A waveguide of width 3 with two bulges

x | 0 | 2 | 8 | 9 | 10 | 12 | 15 | 16 | 22 | 23 | 29 | 31
ceiling | 3 | 2 | 3 | 4 | 3 | 2 | 4 | 5 | 5 | 4 | 4 | 3
floor | 0 | 0 | 0 | 0 | 0 | 0 | 0 | 0 | 0 | 0 | 0 | 0

Two hard walls run straight between these heights, and level beyond them. Bound the eigenvalues λₙ of −∇² below the continuum.

Bounds are rounded outwards (lower ones down, upper ones up), and all levels with the potential V are rounded down. Gaps and percentages come from the printed numbers.

The continuum's edge is π²/9 = 1.096623. A cross-section of width w costs at least V = π²/w², so the lowest level of −f″ + Vf is a lower bound. Trial states f(x) times the local transverse ground state instead see W = V + (π²(a² + ab + b²)/3 + (a − b)²/4)/w², where a and b are the floor's and ceiling's slopes. So every level of −f″ + Wf is an upper bound (Born–Huang).

x | w | a, b | Ww²
0 to 2 | 3 to 2 | 0, −1/2 | 13π²/12 + 1/16 = 10.75
2 to 8 | 2 to 3 | 0, 1/6 | 109π²/108 + 1/144 = 9.968
8 to 9 | 3 to 4 | 0, 1 | 4π²/3 + 1/4 = 13.41
9 to 10 | 4 to 3 | 0, −1 | 4π²/3 + 1/4 = 13.41
10 to 12 | 3 to 2 | 0, −1/2 | 13π²/12 + 1/16 = 10.75
12 to 15 | 2 to 4 | 0, 2/3 | 31π²/27 + 1/9 = 11.44
15 to 16 | 4 to 5 | 0, 1 | 4π²/3 + 1/4 = 13.41
16 to 22 | 5 | 0, 0 | π² = 9.870
22 to 23 | 5 to 4 | 0, −1 | 4π²/3 + 1/4 = 13.41
23 to 29 | 4 | 0, 0 | π² = 9.870
29 to 31 | 4 to 3 | 0, −1/2 | 13π²/12 + 1/16 = 10.75

At the energy edge − κ², the solution that decays on the left starts with f′/f = κ. By Sturm, a level lies lower exactly if f has a node or ends with f′/f < −κ. In unit steps, integrate with each step's least V at κ = 0.8, and with its largest W at κ = 0.76. The integration carries unrounded values.

to x | w there | least V | f′/f | largest W | f′/f
1 | 5/2 | 1.097 | 0.800 | 1.721 | 1.053
2 | 2 | 1.579 | 1.025 | 2.689 | 1.447
3 | 13/6 | 2.102 | 1.261 | 2.492 | 1.407
4 | 7/3 | 1.813 | 1.174 | 2.123 | 1.277
5 | 5/2 | 1.579 | 1.073 | 1.831 | 1.158
6 | 8/3 | 1.388 | 0.980 | 1.595 | 1.052
7 | 17/6 | 1.229 | 0.896 | 1.402 | 0.956
8 | 3 | 1.097 | 0.818 | 1.242 | 0.868
9 | 4 | 0.617 | 0.546 | 1.490 | 0.968
10 | 3 | 0.617 | 0.460 | 1.490 | 0.983
11 | 5/2 | 1.097 | 0.717 | 1.721 | 1.083
12 | 2 | 1.579 | 1.012 | 2.689 | 1.450
13 | 8/3 | 1.388 | 0.972 | 2.861 | 1.526
14 | 10/3 | 0.888 | 0.729 | 1.609 | 1.094
15 | 4 | 0.617 | 0.521 | 1.030 | 0.790
16 | 5 | 0.395 | 0.299 | 0.838 | 0.629
17 | 5 | 0.395 | 0.181 | 0.395 | 0.301
18 | 5 | 0.395 | 0.099 | 0.395 | 0.131
19 | 5 | 0.395 | 0.033 | 0.395 | 0.001
20 | 5 | 0.395 | −0.030 | 0.395 | −0.129
21 | 5 | 0.395 | −0.096 | 0.395 | −0.298
22 | 5 | 0.395 | −0.176 | 0.395 | −0.621
23 | 4 | 0.395 | −0.291 | 0.838 | −0.760
24 | 4 | 0.617 | −0.192 | 0.617 | −2.524
25 | 4 | 0.617 | −0.049 | 0.617 | node
26 | 4 | 0.617 | 0.108 | 0.617 | –
27 | 4 | 0.617 | 0.236 | 0.617 | –
28 | 4 | 0.617 | 0.317 | 0.617 | –
29 | 4 | 0.617 | 0.361 | 0.617 | –
30 | 7/2 | 0.617 | 0.382 | 0.878 | –
31 | 3 | 0.806 | 0.518 | 1.195 | –

The first ends above −0.8 with no node, so no level is below 0.4566. The second has a node, so λ₁ ≤ 0.5191. These and finer steps give these levels, where with V only the first is a bound:

step | levels with V | with W
1 | 0.4628, 0.6333, 0.7540, 0.9355, 1.0042 | 0.5102, 0.7110, 0.8582, 1.0732
1/4 | 0.4716, 0.6525, 0.7728, 0.9719 | 0.4969, 0.6943, 0.8228, 1.0371
1/32 | 0.4745, 0.6583, 0.7792, 0.9825 | 0.4937, 0.6893, 0.8144, 1.0267

Cutting off a lead 1.5 widths down with a Robin wall of coefficient κ leaves a tail that costs at least its threshold minus κ². So λₙ is at least the smaller of that and the cut region's n-th level, which finite elements bound by Lehmann–Goerisch. The same functions, with tails that decay at the rate κ, give upper bounds. Binding is the edge minus the upper bound.

n | κ | lower | upper | binding/edge | gap/binding
1 | 0.7806 | 0.487044 | 0.487045 | 55.6% | 0.00016%
2 | 0.6473 | 0.677495 | 0.677497 | 38.2% | 0.00048%
3 | 0.5424 | 0.802341 | 0.802342 | 26.8% | 0.00034%
4 | 0.2956 | 1.00921 | 1.00922 | 7.97% | 0.011%

Neumann cuts at x = 0 and 31 leave level 5 at or above 1.210, so exactly four levels lie below the edge. Of the binding energies of the first four, in steps of 1/32, V gives 102%, 105%, 108% and 131%, and W gives 99%, 97%, 96% and 80%.